A local average in the three-level solid-on-solid model on the edge-decorated honeycomb lattice

The infinite edge-decorated honeycomb lattice has sites A to E in each cell (x,y). The bonds are A–B, A–C, A–E(0,−1), B–D(−1,0), C–D, D–E and their translates, where a bare letter means cell 0. Each site has a height h = 0 to 2, with steps gᵢⱼ = |hᵢ − hⱼ|, and eᵢ is 1 at either wall (h = 0 or 2) and 0 between them. The Boltzmann weight has a factor (2/5)^gᵢⱼ for each bond and (3/2)^eᵢ for each site. Bound ⟨eᵢ⟩ on site E, averaged over the lattice's symmetries, in any periodic Gibbs state.

Bounds are rounded outwards (lower ones down, upper ones up), and the gaps between them come from the printed numbers.

Averaging over lattice symmetries and reflecting the heights keeps a state Gibbs. In a Gibbs state any finite set of free sites has Boltzmann probabilities given its boundary (the Dobrushin–Lanford–Ruelle equations), but the boundary's distribution is unknown. So any quantity's average lies between its least and greatest conditional mean, and terms that average to zero by symmetry may be added to it first. The tables give these conditional means, with one boundary state for each distinct row of means, and in each ⟨X⟩ is the wanted average.

Let site 0 = B be free, with the boundary 1 = A, 2 = D(−1,0). Take X = e₀.
boundary | odds 0:1:2 | X
00 | 1875:200:48 | 1923/2123
01 | 75:50:12 | 87/137
02 | 3:2:3 | 3/4
11 | 6:25:6 | 12/37
X is least at 11, so ⟨X⟩ ≥ 12/37. X is greatest at 00, so ⟨X⟩ ≤ 1923/2123.

Let sites 0 = A and 1 = B be free, with the boundary 2 = C, 3 = E(0,−1), 4 = D(−1,0). Take X = e₁, Y = e₀, V = e₄ and W = (e₂ + e₃)/2. By symmetry ⟨Y⟩ = ⟨V⟩ and ⟨X⟩ = ⟨W⟩.
boundary | X | Y | V | W | X + (3/8)(Y − V) + (3/11)(X − W) | X + (8/19)(Y − V) + (7/19)(X − W)
000 | 0.88712 | 0.93618 | 1 | 1 | 0.832 | 0.8187
001 | 0.5968 | 0.8769 | 0 | 1 | 0.816 | 0.817
002 | 0.7417 | 0.8539 | 1 | 1 | 0.616 | 0.585
010 | 0.8213 | 0.7114 | 1 | 1/2 | 0.801 | 0.818
011 | 0.499 | 0.563 | 0 | 1/2 | 0.710 | 0.736
012 | 0.7246 | 0.5551 | 1 | 1/2 | 0.619 | 0.620
020 | 0.8088 | 0.7619 | 1 | 1 | 0.667 | 0.638
021 | 321/596 | 411/596 | 0 | 1 | 0.671 | 0.659
110 | 0.7123 | 0.3386 | 1 | 0 | 0.659 | 0.696
111 | 0.4058 | 0.2622 | 0 | 0 | 0.6148 | 0.666
X + (3/8)(Y − V) + (3/11)(X − W) is least at 111, so ⟨X⟩ ≥ 0.6148. X + (8/19)(Y − V) + (7/19)(X − W) is greatest at 000, so ⟨X⟩ ≤ 0.8187.

Let sites 0 = A, 1 = B and 2 = C be free, with the boundary 3 = E(0,−1), 4 = D(−1,0), 5 = D. Take X = (e₁ + e₂)/2, Y = (g₀₁ + g₀₂)/2, V = (g₁₄ + g₂₅)/2 and W = e₃. By symmetry ⟨Y⟩ = ⟨V⟩ and ⟨X⟩ = ⟨W⟩.
boundary | X | Y | V | W | X − (25/7)(Y − V) + (4/25)(X − W) | X − 5(Y − V) + (4/17)(X − W)
000 | 0.876152 | 0.205213 | 0.195919 | 1 | 0.823 | 0.80054
001 | 0.7145 | 0.3850 | 0.4154 | 1 | 0.777 | 0.799
002 | 0.7888 | 0.5829 | 0.5637 | 1 | 0.686 | 0.643
011 | 0.543 | 0.476 | 0.543 | 1 | 0.709 | 0.770
012 | 0.644 | 0.593 | 0.612 | 1 | 0.655 | 0.655
022 | 0.7794 | 0.5685 | 0.5430 | 1 | 0.6530 | 0.600
100 | 0.79140 | 0.39333 | 0.35746 | 0 | 0.790 | 0.798
101 | 0.6108 | 0.4689 | 0.4676 | 0 | 0.704 | 0.748
102 | 0.7354 | 0.6010 | 0.5555 | 0 | 0.691 | 0.681
111 | 0.4476 | 0.4100 | 0.4476 | 0 | 0.654 | 0.741
X − (25/7)(Y − V) + (4/25)(X − W) is least at 022, so ⟨X⟩ ≥ 0.6530. X − 5(Y − V) + (4/17)(X − W) is greatest at 000, so ⟨X⟩ ≤ 0.8006.

Using every such identity gives a linear program for the boundary states' probabilities. Each row below adds one set of free sites, which replaces any that it contains. Gaps are relative to |⟨eᵢ⟩ − 2/3|, the distance from random states, which is 0.067 at the Monte Carlo estimate ⟨eᵢ⟩ ≈ 0.734.
region added | unknowns | ⟨eᵢ⟩ ≥ | ⟨eᵢ⟩ ≤ | gap | time
each single site | 10 | 0.550 | 0.828 | 415% | 0.01 s
A, B | 10 | 0.631 | 0.795 | 245% | <0.01 s
A, B, C | 10 | 0.669 | 0.786 | 175% | <0.01 s
D(−1,0), A, B | 27 | 0.675 | 0.784 | 163% | 0.01 s
E(0,−1), A, B, C | 23 | 0.687 | 0.784 | 145% | 0.01 s
C(−1,0), D(−1,0), A, B, C | 31 | 0.696 | 0.770 | 110% | 0.04 s
C(−1,0), D(−1,0), E(−1,0), A, B, C | 41 | 0.708 | 0.761 | 79% | 0.2 s
E(0,−1), C(−1,0), D(−1,0), E(−1,0), A, B, C | 17 | 0.709 | 0.761 | 78% | 0.1 s

In row 6, the range is [0.577, 0.841] from one region and its own symmetries alone, [0.686, 0.782] with identities between single sites and [0.696, 0.770] with those between pairs. With the weight (2/5)^(gᵢⱼ) changed to w^(gᵢⱼ), row 6 gives [0.479, 0.966] at w = 1/6, [0.635, 0.898] at w = 1/4, [0.716, 0.724] at w = 3/5 and [0.728, 0.729] at w = 3/4.